The spin of four strongly repelling electrons on a seven-site cluster with 11 bonds

The seven sites have one orbital each, and the 11 bonds are 1–2–3–4–5–6, 1–5, 1–6, 2–6, 2–7, 3–6 and 4–6. The Hamiltonian is H = −Σ tᵢⱼhᵢⱼ + U Σ nᵢ↑nᵢ↓, where hᵢⱼ = Σσ (c†ᵢσ cⱼσ + h.c.) hops along a bond. The hopping tᵢⱼ is −2 on 4–6 and 5–6, and −1 on the other bonds.

This finite Hubbard model holds four electrons, and E(S) is its lowest energy with total spin S. Which spin does the ground state have at large U, and from which U on can that be proved?

Each U that suffices for the proof is rounded up, as are bounds marked ≤. Ratios come from the printed numbers.

The one-electron levels are −2.64007, −1.74086, −1.61803, −0.24401, 0.61803, 1.21250 and 4.41245. The fully polarized state fills the lowest four, for an energy of −6.2430 at any U. Let T be the hopping, P project on states with no doubly occupied site, and Q = 1 − P. At U = ∞ only PTP is left.

S | multiplets in P | in Q | lowest of T | lowest of PTP
0 | 70 | 126 | −8.7619 | −5.7516
1 | 105 | 105 | −8.6390 | −6.3230
2 | 35 | 0 | −6.2430 | −6.2430

The triplet wins at U = ∞, and since that state feels no repulsion, its energy E* ≈ −6.3230 is an upper bound at every U. For another spin, let γ be the height of PTP above E*, and κ the depth of T below E*, so that Q(H − E*)Q ≥ U − κ. With B = QTP, the Schur complement shows that this spin lies above E* once U > κ + ‖B(PTP − E*)⁻¹B†‖, and more crudely once U > κ + ‖B‖²/γ. For S = 0 the crude value is about 2.4389 + 38.14/0.5714. Keeping all of QHQ gives the exact U at which the spin passes E*. Each value is rounded up and verified (0.03 s in all), and covers every larger U. S = 2 has no states in Q, and stays above E*.

S | κ | γ | ‖B‖² | U that suffices: crude | with the resolvent | with all of QHQ
0 | 2.4389 | 0.5714 | 38.14 | 69.2 | 12.1 | 6.43

So the ground state is a triplet for every U ≥ 6.43. The crude test asks for 11 times that, and the resolvent for 1.88 times. The triplet's own energy is lower at finite U, and an upper bound found at one U holds for all smaller U. Using it in place of E* extends the proof a step at a time.

from U | E(1) ≤ | first other spin to reach it | proved down to U
6.43 | −6.8338 | 0 | 3.88
3.88 | −7.1320 | 0 | 2.97
2.97 | −7.3439 | 0 | 2.44
2.44 | −7.5092 | 0 | 2.07
2.07 | −7.6435 | 0 | 1.79
1.79 | −7.7548 | 0 | 1.57
1.57 | −7.8479 | 0 | 1.4
1.4 | −7.9231 | 0 | 1.26

Together these prove S = 1 for all U ≥ 1.26, where we stop. Uncertified values of E(S) − E*, for the spins that depend on U, are:

U | S = 0 | S = 1
0.5 | −2.075 | −2.042
1 | −1.752 | −1.788
2 | −1.215 | −1.348
5 | −0.225 | −0.642
10 | 0.204 | −0.339
20 | 0.382 | −0.174

Other electron numbers N < 7 go the same way. Near ties at U = ∞ are left undecided.

N | E* | other S | κ | γ | ‖B‖² | U with the resolvent | with all of QHQ
2 | −4.3809 (S = 1) | 0 | 0.8992 | 0.0746 | 30.67 | 21.6 | 16.3
3 | −5.9990 (S = 3/2) | 1/2 | 1.0220 | 0.3720 | 31.39 | 8.68 | 3.42
5 | −5.7646 (S = 3/2) | 1/2 | 4.6153 | 0.0096 | 38.44 | 546 | 539
5 | the same | 5/2 | −0.1397 | 0.1397 | 0.00 | 0 | 0
6 | −4.412 (S = 2 or 3, within 0.01) | – | – | – | – | – | –